The saturation field of the spin-1 XX chain with single-ion anisotropy and biquadratic exchange

Each site n ∈ ℤ has a spin Sₙ of length 1 (ħ = 1), and

H = H₀ − h Sᶻ_total, with H₀ = Σₙ [SˣₙSˣₙ₊₁ + SʸₙSʸₙ₊₁ − (Sᶻₙ)² − 0.5 (Sₙ·Sₙ₊₁)²].

Bracket h_sat, the least h at which the polarized state is a ground state.

Bounds and percentage ranges are rounded outwards (lower ends down, upper ends up), sometimes with a tiny safety margin. Excesses come from the printed numbers.

The polarized state has ⟨H₀⟩ = −1 − 0.5 × 1 = −1.5 per site. A magnon (one spin lowered by a step) of momentum k costs h + T(k), with T(k) = 1 + 2 cos k.

With u = cos k, h + T = h + 2u + 1. This is h + 3 at k = 0 and h − 1 at k = π. Over all k, the largest root in h occurs at k = π. Below it a magnon lowers the energy, so h_sat ≥ h₁ = 1, where h + T = 2(u + 1).

N magnons that change H₀ by E prove h_sat ≥ −E/N. A site named twice is lowered twice. On Bloch sums of the magnon pairs S₁S₁, S₁S₂, S₁S₃ and S₁S₄ with momentum 0, H₀ changes by [[−2, 3, 0, 0], [3, 1.5, 2, 0], [0, 2, 2, 2], [0, 0, 2, 2]], with lowest level at most −3.9284, so h_sat ≥ 1.9642, above h₁. Each row below limits the span from the first magnon to the last, in sites, which cramps the larger N.

N | greatest span | states | momentum | mean span | h_sat ≥ | above h₁?
2 | 48 | 49 | 0 | 0.4 | 1.9662 | yes
3 | 24 | 324 | π | 4.6 | 1.6624 | yes
4 | 12 | 430 | 0 | 6.8 | 1.9404 | yes
5 | 8 | 378 | π | 5.7 | 1.7171 | yes
6 | 6 | 216 | 0 | 5.0 | 1.6266 | yes

The two magnons favour S₁S₁ (67%), S₁S₂ (28%) and S₁S₃ (4.2%), with the rest spread over other configurations.

From above, H is the sum of the translates of

K = Sˣ₁Sˣ₂ + Sʸ₁Sʸ₂ − (1/2) [(Sᶻ₁)² + (Sᶻ₂)² + (S₁·S₂)²] − h[(1/2) (Sᶻ₁ + Sᶻ₂)],

whose polarized state lies below all its states with 1, 2, 3 and 4 magnons beyond h ≈ 1.000, 2.50000, 0.333 and 0.000, so h_sat ≤ 2.50001. Longer runs of sites, and added terms that cancel between translates, give these upper bounds:

cluster | equal shares | best terms added | excess over 1.9662 | time
S₁S₂ | 2.50001 | 2.50001 | 27% | 0.03 s
S₁S₂S₃ | 2.487 | 2.172 | 10% | 0.04 s
S₁…S₄ | 2.417 | 2.050 | 4.3% | 0.06 s
S₁…S₅ | 2.353 | 2.00001 | 1.7% | 0.2 s

So 1.9662 ≤ h_sat ≤ 2.00001, which exceeds h₁ by 96.6 to 100.1%. The lower bound comes from the row with N = 2 and greatest span 48, and the upper from the row S₁…S₅, by separate certificates that are not printed.

With coupling g on (Sₙ·Sₙ₊₁)², and 2, 3 and 4 magnons kept within spans of only 32, 16 and 10 sites, which can understate or hide their binding:

g | h₁ | reached at | from 2 to 4 magnons | best upper bound on S₁…S₅
−0.25 | 1 | k = π | 1.3993 (N = 2) | 1.4530
−0.75 | 1 | k = π | 2.5630 (N = 2) | 2.5849
−1 | 1 | k = π | 3.1710 (N = 2) | 3.1862
−1.5 | 1 | k = π | 4.4014 (N = 2) | 4.4099
−2 | 1 | k = π | 5.6404 (N = 2) | 5.6458